Young-diagram inequalities for the SU(4) zigzag ladder with unequal legs

For each n ∈ ℤ, the sites aₙ and bₙ have four states (colours), P swaps two sites, and

H = Σₙ [2 [P(aₙ, bₙ) + P(bₙ, aₙ₊₁)] + P(aₙ, aₙ₊₁) + 3 P(bₙ, bₙ₊₁)].

Bound the ground-state energy per cell, e, in exact rationals.

Bounds and percentage ranges are rounded outwards (lower ends down, upper ends up), but values after ≈ are rounded to the nearest. The gap and percentages come from the printed bounds.

Averaged over n, let x = ⟨P(aₙ, bₙ) + P(bₙ, aₙ₊₁)⟩/2, y = ⟨P(aₙ, aₙ₊₁)⟩ and z = ⟨P(bₙ, bₙ₊₁)⟩, so that e = 4x + y + 3z. A block here is two groups of sites, with one coupling inside each and one between them. The sum P(A) of all swaps in a group equals Σ(column − row) over the boxes of its Young diagram, which has at most four rows and is written by row lengths. The swaps across are P(A; B) = P(A ∪ B) − P(A) − P(B), and α⊗β → γ gives the diagrams of A, B and A ∪ B. A block's lowest level, averaged over its images under the lattice's symmetries, is a linear inequality on the means, and a linear program combines these.

Single bonds give x ≥ −1, y ≥ −1 and z ≥ −1, so e ≥ −4 − 1 − 3 = −8. Such blocks of three or four gain nothing in x, y and z alone.

Blocks of five sites:
- P(a₁, b₁, b₂, a₃; a₂) is least for [211]⊗[1] → [2111], at −5 + 2 = −3, so x + y ≥ −3/2 (the last optimum had −2).
- P(b₁, a₂, a₃, b₃; b₂) is least for [211]⊗[1] → [2111], at −5 + 2 = −3, so x + z ≥ −3/2 (was −2).
Then e = (x + y) + 3(x + z) ≥ −3/2 − 9/2 = −6. An optimal point is x = −1/2, y = −1, z = −1. Such blocks of six gain nothing in x, y and z alone.

Bring in the uncoupled p = ⟨P(aₙ, bₙ₊₁) + P(bₙ, aₙ₊₂)⟩/2, which must cancel in the end:
- 2P(a₁, a₂; b₁) − P(a₁, a₂) is least for [11]⊗[1] → [111], at 2(−3 + 1) − (−1) = −3, tied with [2]⊗[1] → [21], so 4x − y ≥ −3.
- P(a₁, b₁, a₃, b₃; a₂, b₂) is least for [211]⊗[2] → [2211], at −5 + 2 − 1 = −4, tied with [22]⊗[11] → [2211], [22]⊗[2] → [222] and [31]⊗[11] → [3111], so x + y + z + p ≥ −2.
- 2P(a₁, b₂; a₂) − P(a₁, b₂) is least for [11]⊗[1] → [111], at 2(−3 + 1) − (−1) = −3, tied with [2]⊗[1] → [21], so 2x + 2y − p ≥ −3.
- 2P(a₁, b₂; b₁) − P(a₁, b₂) is least for [11]⊗[1] → [111], at 2(−3 + 1) − (−1) = −3, tied with [2]⊗[1] → [21], so 2x + 2z − p ≥ −3.
Then e = (4/19)(4x − y) + (20/19)(x + y + z + p) + (3/38)(2x + 2y − p) + (37/38)(2x + 2z − p) ≥ −12/19 − 40/19 − 9/38 − 111/38 = −112/19 ≈ −5.8947. An optimal point is x = −17/19, y = −11/19, z = −11/19, p = 1/19.

Bring in the uncoupled q = ⟨P(aₙ, aₙ₊₂)⟩ and r = ⟨P(bₙ, bₙ₊₂)⟩, which must cancel in the end:
- 2P(b₁, a₂, b₂, a₃; a₁, b₃) + 3P(b₁, a₂, b₂, a₃) is least for [1111]⊗[11] → [2211], at 2(−5 + 6 + 1) + 3×(−6) = −14, tied with [1111]⊗[2] → [3111] and [211]⊗[2] → [2211], so 13x + 5y + 5z + 7p + 2q + 2r ≥ −14.
- 4P(b₁, a₂, a₃, b₃; b₂) − P(b₁, a₂, a₃, b₃) is least for [211]⊗[1] → [2111], at 4(−5 + 2) − (−2) = −10, tied with [31]⊗[1] → [311] and [4]⊗[1] → [41], so 6x − y + 8z − 2p − r ≥ −10.
- 2P(a₁, a₃; a₂) − P(a₁, a₃) is least for [11]⊗[1] → [111], at 2(−3 + 1) − (−1) = −3, tied with [2]⊗[1] → [21], so 4y − q ≥ −3.
- P(a₁, a₃) is ±1, so q ≤ 1.
Then e = (5/36)(4x − y) + (1/9)(13x + 5y + 5z + 7p + 2q + 2r) + (2/9)(6x − y + 8z − 2p − r) + (1/3)(2x + 2z − p) + (29/144)(4y − q) − (1/48)q ≥ −5/12 − 14/9 − 20/9 − 1 − 29/48 − 1/48 = −419/72 ≈ −5.8194. An optimal point is x = −7/8, y = −1/2, z = −131/216, p = 1/27, q = 1, r = 35/108.

All two-group blocks of up to six among seven consecutive sites (ordered a₁, b₁, a₂, …), with 9 unknowns, give e ≥ −5.8041 from 7 inequalities, a separate certificate that is not printed. The uncoupled p, q and r were picked with hindsight, by trying subsets of the means in this program's certificate.

From above, take products of antisymmetrized blocks. A swap is −1 inside one, and between blocks its mean is the chance of equal colours. Periods of 1, 2, 3 and 4 cells were searched.
- Single sites, repeated every two cells: give colour 1 to a₁, colour 2 to b₁, colour 3 to a₂ and colour 4 to b₂. Then x = 0, y = 0 and z = 0, so e ≤ 0.
- Pairs, repeated every two cells: antisymmetrize a₁b₁ in colours {1, 2} and a₂b₂ in colours {3, 4}. Then x = (−2×1 + 2×0)/4 = −1/2, y = 0 and z = 0, so e ≤ −2.
- Up to four sites, repeated every two cells: antisymmetrize a₁b₁a₂b₂ in a singlet. Then x = (−3×1 + 1/4)/4 = −11/16, y = (−1 + 1/4)/2 = −3/8 and z = (−1 + 1/4)/2 = −3/8, so e ≤ −17/4 = −4.25.

Numerically, weighted clusters of 8 sites certify e ≥ −5.407 (2 s), and a matrix-product state of bond dimension 32 certifies e ≤ −4.830 (4 s). The gap between the rational bounds −5.8041 (from all two-group blocks) and −17/4 is 1.55, about 23% of the best upper bound's depth below the infinite-temperature energy of 2. By the numerical bounds, the rational lower bound's own error is 25 to 63% of that gap.

The matrix-product state has x = −0.787, y = −0.322, z = −0.454, p = 0.163, q = 0.391 and r = 0.397 (uncertified).

With coupling J on the z bonds, e = 4x + y + Jz. Leaving out the uncoupled pairs, the inequalities above give:

J | optimal x, y, z | e ≥
0 to 3 | −9/10, −3/5, −3/5 | −21/5 − (3/5)J
3 to 8 | −1/2, −1, −1 | −3 − J